An infinite chain with unequal bonds of SrTe, with a cell of 13 bohr and model ions

The chain runs along x with period a = 13 bohr, and each cell holds Sr at (0, 0, 0) and Te at (0.4, 0, 0), given as (x/a, y, z) with y and z in bohr. The atoms are clamped model ions, with Z = 2, r_c = 1.95 for Sr, and Z = 6, r_c = 1 for Te. They repel as point charges, and attract an electron by −Z[erf(2r/r_c + 2) + erf(2r/r_c − 2)]/2r. Electrons, N = 8 per cell, move in all of three-dimensional space with kinetic energy p²/2 and repulsion 1/r (atomic units). Bound the ground-state energy per cell, e, in the limit of long periodic supercells. Then do the same for a second geometry (zigzag chain), with N = 8. That chain runs along x with period a = 9.8 bohr, and each cell holds Sr at (0, 1.5, 0) and Te at (1/2, −1.5, 0), given as (x/a, y, z) with y and z in bohr.

Bounds are rounded outwards (lower ones down, upper ones up). Gaps, percentages and bounds on energy differences come from the printed numbers.

From below. Replace the repulsion by erf(r/s)/r with s = 1.8, which is smaller and has a positive Fourier transform. Its energy then lies above its tangent at any reference charge (Onsager). Neutralize each ion by Gaussian clouds ∝ exp(−r²/w²), with the charges Sr 2 (w = 4.1); Te 6 (w = 1.8). The electrons become independent, and a cloud of charge q adds q erf(r/√(w² + s²))/r to its ion's potential, which makes it short-ranged:

r | 0.5 | 1 | 2 | 3 | 5
Sr | 0.43 | 0.33 | −0.057 | −0.19 | −0.046
Te | 1.7 | −0.47 | −0.79 | −0.19 | −0.0066

The constants per cell are −N/(s√π) = −2.508 for the electrons' self-energy, −6.886 for the clouds', and 0.329 from the leftover repulsions Σqq′ erfc(d/√(w² + w′² + s²))/d between sites at distance d. They come from these pairs, at unrounded d:

pair | d | number per cell | energy
Sr–Te | 5.200 | 1 | 0.294
Sr–Te | 7.800 | 1 | 0.034
others | – | – | 0.0008

Neumann walls can only lower the levels, so cut space at a centred tube of cross-section 11 × 11. Outside it the potential exceeds −0.033, so nothing there lies below the Fermi level, −0.133. Each screened ion's potential is negative from the walls on, so adding its mirror images lowers the potential inside and makes it periodic. Those bands are certified with 3188 cosine and plane waves, where a Schur complement for the others costs 0.0034, and on 14 k-points, where concavity in k costs 0.0012. With both allowances they sum to at least −1.764, and the occupied ones, with all but the farthest waves' part of that complement, are:

band | parity | near k = 0 | sampled range | electrons | energy
1 | even in y, even in z | −0.455 | about −0.455 | 2 | −0.911
2 | even in y, even in z | −0.156 | −0.161 to −0.156 | 2 | −0.317
3 | odd in y, even in z | −0.134 | −0.134 to −0.133 | 2 | −0.267
4 | even in y, odd in z | −0.134 | −0.134 to −0.133 | 2 | −0.267
The energies total −1.762. Concavity, the farthest waves and rounding take off another 0.002.

From above. Take Bloch orbitals that vanish on the walls (2669 waves, periodic parts frozen around each of 5 k-points). Confining the electric field to the tube can only raise its energy (Thomson), which bounds the electrostatics by an Ewald sum over mirror images, whose cores only repel. The freezing damps exchange at separation r by no more than a factor 1 − (r/35)², and what lies beyond is negative and dropped.

trial state | kinetic | ions and Hartree ≤ | exchange ≤ | e ≤ | time
unpolarized | 2.842 | −9.621 | −2.017 | −8.79 | 5 s

The lower bound depends on the clouds as follows, each with its own s. The sums list the three constants in the order above, and gaps are relative to the trial state's exchange energy.

clouds | s | constants + bands | e ≥ | gap to −8.79, over 2.017 | time
points (w = 0) | 2.7 | −1.672 − 8.358 + 0.015 − 1.943 | −11.96 | 157% | 9 s
Sr 2 (w = 4.1); Te 6 (w = 1.8) | 1.8 | −2.508 − 6.886 + 0.329 − 1.764 | −10.83 | 101% | 8 s

At fixed clouds, s trades two losses, measured here in the best trial state: the dropped repulsion erfc(r/s)/r, mirror images included, and the energy of the density's fluctuations about its mean.

s | dropped repulsion | fluctuations | constants + bands | e ≥
0.81 | 0.175 | 3.71 | −5.572 − 7.989 + 0.269 − 0.405 | −13.70
1.3 | 0.447 | 1.79 | −3.472 − 7.486 + 0.293 − 0.731 | −11.40
1.8 | 0.832 | 1.01 | −2.508 − 6.886 + 0.329 − 1.764 | −10.83
2.2 | 1.19 | 0.686 | −2.052 − 6.401 + 0.367 − 2.910 | −11.00
2.7 | 1.68 | 0.453 | −1.672 − 5.826 + 0.423 − 4.419 | −11.50

The walls can also be moved in. The spreads are the electrons' uncertified rms y and z.

tube | potential outside ≥ | e ≥ (Neumann) | spread | e ≤ (Dirichlet) | spread
7 × 7 | −0.25 | −11.51 | some at the floor | −8.09 | 1.30, 1.30
9 × 9 | −0.086 | −10.92 | 1.64, 1.64 | −8.65 | 1.47, 1.47
11 × 11 | −0.033 | −10.83 | 1.61, 1.61 | −8.79 | 1.57, 1.57

So −10.83 ≤ e ≤ −8.79, a gap of 0.255 per electron. Per cell it is 101% of the trial exchange energy and 23% of the upper bound's size. Narrowing the tube to 7 × 7 costs 0.68 below and 0.70 above, and there the proved floor outside, which is not sharp, limits the Fermi level. At s = 1.8 the two losses make up 40.8% and 49.5% of the gap, and the band sum's allowances 0.2%, which leaves 9.5% for the rest.

The second chain. With s = 1.8 and the clouds Sr 2 (w = 4); Te 6 (w = 1.8), the pair terms include 0.362 from 2 Sr–Te at 5.745 and 0.008 from 1 Sr–Sr at 9.800. In a tube of 14 × 11, the floor outside is −0.031 and the bands fill to −0.134:

band | parity | near k = 0 | sampled range | electrons | energy
1 | even in z | −0.462 | −0.462 to −0.460 | 2 | −0.922
2 | even in z | −0.154 | −0.177 to −0.154 | 2 | −0.332
3 | even in z | −0.147 | −0.147 to −0.143 | 2 | −0.290
4 | odd in z | −0.140 | −0.140 to −0.134 | 2 | −0.274
The energies total −1.818. Concavity, the farthest waves and rounding take off another 0.002.

trial state | kinetic | ions and Hartree ≤ | exchange ≤ | e ≤ | time
unpolarized | 2.778 | −9.633 | −1.983 | −8.83 | 4 s

clouds | s | constants + bands | e ≥ | gap to −8.83, over 1.983 | time
points (w = 0) | 2.7 | −1.672 − 8.358 + 0.011 − 1.949 | −11.97 | 158% | 7 s
Sr 2 (w = 4); Te 6 (w = 1.8) | 1.8 | −2.508 − 6.895 + 0.370 − 1.820 | −10.86 | 102% | 7 s

s | dropped repulsion | fluctuations | constants + bands | e ≥
0.81 | 0.169 | 3.74 | −5.572 − 7.998 + 0.292 − 0.394 | −13.68
1.3 | 0.432 | 1.81 | −3.472 − 7.495 + 0.323 − 0.746 | −11.39
1.8 | 0.806 | 1.03 | −2.508 − 6.895 + 0.370 − 1.820 | −10.86
2.2 | 1.16 | 0.702 | −2.052 − 6.409 + 0.418 − 2.981 | −11.03
2.7 | 1.63 | 0.466 | −1.672 − 5.833 + 0.491 − 4.507 | −11.53

tube | potential outside ≥ | e ≥ (Neumann) | spread | e ≤ (Dirichlet) | spread
10 × 7 | −0.24 | −11.44 | some at the floor | −8.40 | 1.93, 1.31
12 × 9 | −0.083 | −10.92 | 2.11, 1.61 | −8.75 | 2.04, 1.48
14 × 11 | −0.031 | −10.86 | 2.07, 1.58 | −8.83 | 2.09, 1.58

So −10.86 ≤ e ≤ −8.83, a gap of 0.254 per electron. Per formula unit, the second energy minus the first lies between −2.07 and 2.00, though the upper bounds alone differ by −0.04.